Anisotropic chiral two-photon Rabi model with a Stark term: lowest level of a sector

A doublet (σz = ±1, σ₊ = σ₋† = |↑⟩⟨↓|) couples to untruncated oscillators a and b. In units of a's quantum,
H = a†a + b†b + 1.5σz + 0.1σz a†a + 0.1(a²σ₊ + a†²σ₋) + 0.25(b†²σ₊ + b²σ₋).
Enclose the lowest energy E among the states that H connects to |0,0,↑⟩ (no quanta in a, none in b).

Bounds are rounded outwards (lower ones down, upper ones up). Gaps, misses and percentage errors come from the printed numbers.

b²σ₋ annihilates |0,0,↑⟩, and a†²σ₋ and b†²σ₊ alternately generate |0,0,↑⟩, |2,0,↓⟩, |2,2,↑⟩, |4,2,↓⟩, |4,4,↑⟩, …. In this chain d(n) = ⟨n|H|n⟩ and β(n) = ⟨n−1|H|n⟩², counting sites from 0.
|2j,2j,↑⟩: d(2j) = 2j + 2j + 1.5 + 0.1(2j) = 4.2j + 1.5, β(2j) = 0.0625(2j)(2j−1).
|2j+2,2j,↓⟩: d(2j+1) = (2j+2) + 2j − 1.5 − 0.1(2j+2) = 3.8j + 0.3, β(2j+1) = 0.01(2j+2)(2j+1).
Thus d = 1.5, 0.3, 5.7, 4.1, 9.9, 7.9, 14.1, 11.7, … and β = 0, 0.02, 0.125, 0.12, 0.75, 0.3, 1.875, 0.56, ….

For any weight q > 0, a link can lower the energy by at most qψ(n)² + (β/q)ψ(n−1)², by a completed square. So H ≥ diag R, with R(n) = d(n) − q(n) − β(n+1)/q(n+1) and q(0) = 0. The weights q(2j) = 1.25(2j) and q(2j+1) = 0.0125(2j+2) give
R(2j) = 4.2j + 1.5 − 1.25(2j) − 0.8(2j+1) = 0.1j + 0.7,
R(2j+1) = 3.8j + 0.3 − 0.0125(2j+2) − 0.05(2j+1) = 3.675j + 0.225.
So R = 0.7, 0.225, 0.8, 3.9, 0.9, … and E ≥ R(1) = 0.225.

Now keep sites 0 to 3 exact. For the tail, q(2j) = 2(2j) and q(2j+1) = 0.8(2j+2) give
R(2j) = 4.2j + 1.5 − 2(2j) − 0.0125(2j+1) = 0.175j + 1.4875,
R(2j+1) = 3.8j + 0.3 − 0.8(2j+2) − 0.03125(2j+1) = 2.1375j − 1.33125.
Beyond site 3, R(n) ≥ R(4) = 1.8375 ≥ x = 0.2606, so there the pivots of H − x, eliminated inwards by p(n) = d(n) − x − β(n+1)/p(n+1), are at least q(n). From q(4) = 8, rounding down:
p(3): 3.8394 − 0.75/8 → 3.7456
p(2): 5.4394 − 0.12/3.7456 → 5.4073
p(1): 0.0394 − 0.125/5.4073 → 0.0162
p(0): 1.2394 − 0.02/0.0162 → 0.0048
All are positive, so E ≥ 0.2606. The state ψ = (23, −200, 13, −1) has Σψ² = 40699 and Σdψ² = 793.5 + 12000 + 963.3 + 4.1 = 13760.9, and the links subtract 2(4600√0.02 + 2600√0.125 + 13√0.12) ≥ 3148.5, so ⟨H⟩ ≤ (13760.9 − 3148.5)/40699 ≤ 0.2608.

The coupling lowers the level by S = d(1) − E ≈ 0.0393. Each row is a separate certificate, whose pivots keep more digits than the worked ones.
last site kept | lower (pivots) | upper (chain cut there) | gap/S | time
1 | 0.252 | 0.284 | 0.81 | 4 ms
2 | 0.26072 | 0.26088 | 0.0041 | 4 ms
3 | 0.2607440 | 0.2607474 | 8.7e-5 | 3 ms
4 | 0.260744586 | 0.260744605 | 4.8e-7 | 3 ms

The bound 0.225 misses by 91% of S, of which 24% is ⟨R⟩ − R(1) and 76% the dropped squares. Uncertified, ⟨a†a⟩ ≈ 1.97, ⟨b†b⟩ ≈ 0.00848 and ⟨σz⟩ ≈ −0.966.

Second-order perturbation theory about site 1 gives 0.3 − 0.02/1.2 − 0.125/5.4 ≈ 0.26019, which is too low by 1.4% of S.

With the couplings scaled by λ, new round weights, and the miss and S taken from each row's upper bound:
λ | bound from the least R | E | its miss/S
0.25 | 0.29487 | [0.29751, 0.29752] | 107%
0.5 | 0.27950 | [0.29008, 0.29009] | 107%
1.5 | 0.1275 | [0.2130, 0.2131] | 99%
2 | 0.000 | [0.148, 0.149] | 99%
3 | −0.375 | [−0.026, −0.025] | 108%